When does a Dirac level dive? Critical couplings of a hollow shell of charge

In the continuum in three dimensions (ħ = c = 1, unit mass), the radial Dirac equations are G′ + κG/r = (1 + E − V)F and F′ − κF/r = (1 − E + V)G. Here V = −ζf, with f = 1/3.1 for r < 3.1 and 1/r beyond. For κ = −1, 1 and −2, bound the ζ at which the lowest level reaches the lower continuum, E = −1. Errors are relative to that ζ.

Bounds are rounded outwards (lower ones down, upper ones up). Errors come from the printed numbers.

At E = −1, eliminating F leaves the form ∫[(G′ + κG/r)²/(ζf) + (2 − ζf)G²] dr, which is positive until the level dives. Completing the square with any y(r) gives ζ ≥ inf L, where L = (2 + y′ − 2κy/r)/((1 + y²)f). Setting the form to zero for a trial G, with averages in G², gives ζ ≤ (1 + √(1 + PK))/P, with P = ⟨f⟩ and K = ⟨(G′/G + κ/r)²/f⟩. From a simple start, and with coefficients from convex optimization, each step adds the term that does best and can be rounded and proved in interval arithmetic, with near ties going to the shorter formula. A few of the others, picked by rank, are compared with it, using unrounded and uncertified optima. The tables give L at a few radii, the lower bound's error, and the time to round and prove it. Errors are measured from the middle of a validated node count's interval.

Take κ = −1.
1. With y = 0.2, L = (2 + 0.4/r)/(1.04f) ≥ 6.34, tightest at r ≈ 3.1.
2. Adding r e^(−0.5r) removes 28% of the error. That gain would be 94% as large with r/√(100 + r²) and 31% with ln(1 + 5r). With y = 0.7 − 0.7r e^(−0.5r), y′ + 2y/r = 1.4/r + 0.35(r − 6)e^(−0.5r) and L ≥ 6.51, tightest at r ≈ 1.6 and 3.1.
3. Adding r/(0.04 + r²) removes 36% of the error. That gain would be 99% as large with r/(0.5 + r) and 82% with r/√(4 + r²). With y = 1.3 − 1.28r e^(−0.5r) − 0.36r/(0.04 + r²), y′ + 2y/r = 2.6/r + 0.64(r − 6)e^(−0.5r) − 9(3 + 25r²)/(1 + 25r²)² and L ≥ 6.67, tightest at r ≈ 1.4 and 3.1.
A node count gives 6.9537 < ζ < 6.9538.
step | L(0.5) | L(1.3) | L(2.2) | L(3.2) | L(5) | error | time
1 | 8.35 | 6.88 | 6.50 | 6.54 | 10.00 | 8.8% | 8 ms
2 | 8.65 | 6.55 | 6.57 | 6.75 | 9.62 | 6.4% | 40 ms
3 | 8.63 | 6.68 | 6.85 | 6.84 | 8.21 | 4.1% | 70 ms
G = r e^(−0.68r) has P ≈ 0.307785 and K = ⟨0.68²/f⟩ ≈ 1.53539, so ζ ≤ 7.20 (3.5%). G = r e^(−0.13r²) has P ≈ 0.314391 and K = ⟨(0.26r)²/f⟩ ≈ 1.33198, so ζ ≤ 6.970 (0.23%).

Take κ = 1.
1. With y = −0.2, L = (2 + 0.4/r)/(1.04f) ≥ 6.34, tightest at r ≈ 3.1.
2. Adding r/(100 + r²) removes 76% of the error. That gain would be 99% as large with e^(−0.2r). With y = −1.3 + 46r/(100 + r²), y′ − 2y/r = 2.6/r − 46(100 + 3r²)/(100 + r²)² and L ≥ 7.26, tightest at r ≈ 1.4 and 3.1.
A node count gives 7.5584 < ζ < 7.5585.
step | L(0.7) | L(1.7) | L(2.5) | L(3.4) | L(5) | error | time
1 | 7.66 | 6.66 | 6.44 | 6.92 | 10.00 | 16% | 6 ms
2 | 8.31 | 7.34 | 7.57 | 7.63 | 7.76 | 3.9% | 50 ms
G = r² e^(−0.91r) has P ≈ 0.298935 and K = ⟨(3/r − 0.91)²/f⟩ ≈ 2.59926, so ζ ≤ 7.81 (3.3%). G = r^(5/2) e^(−0.19r²) has P ≈ 0.309390 and K = ⟨(3.5/r − 0.38r)²/f⟩ ≈ 2.58844, so ζ ≤ 7.570 (0.15%).

Take κ = −2.
1. With y = 0.3, L = (2 + 1.2/r)/(1.09f) ≥ 6.78, tightest at r ≈ 3.1.
2. Adding r e^(−0.5r) removes 58% of the error. That gain would be 86% as large with r/(4 + r²). With y = 1.7 − 1.95r e^(−0.5r), y′ + 4y/r = 6.8/r + 0.975(r − 10)e^(−0.5r) and L ≥ 7.28, tightest at r ≈ 1.8 and 3.1.
A node count gives 7.6430 < ζ < 7.6431.
step | L(1) | L(1.8) | L(2.6) | L(3.5) | L(5) | error | time
1 | 9.10 | 7.58 | 7.00 | 7.52 | 10.28 | 11% | 7 ms
2 | 8.51 | 7.29 | 7.46 | 7.87 | 8.18 | 4.8% | 40 ms
G = r² e^(−0.94r) has P ≈ 0.301583 and K = ⟨0.94²/f⟩ ≈ 3.00664, so ζ ≤ 7.90 (3.4%). G = r^(5/2) e^(−0.2r²) has P ≈ 0.311375 and K = ⟨(0.5/r − 0.4r)²/f⟩ ≈ 2.93605, so ζ ≤ 7.655 (0.16%).

The local and trial bounds alone prove that κ = −1 dives before κ = 1, and fail to prove that κ = 1 dives before κ = −2.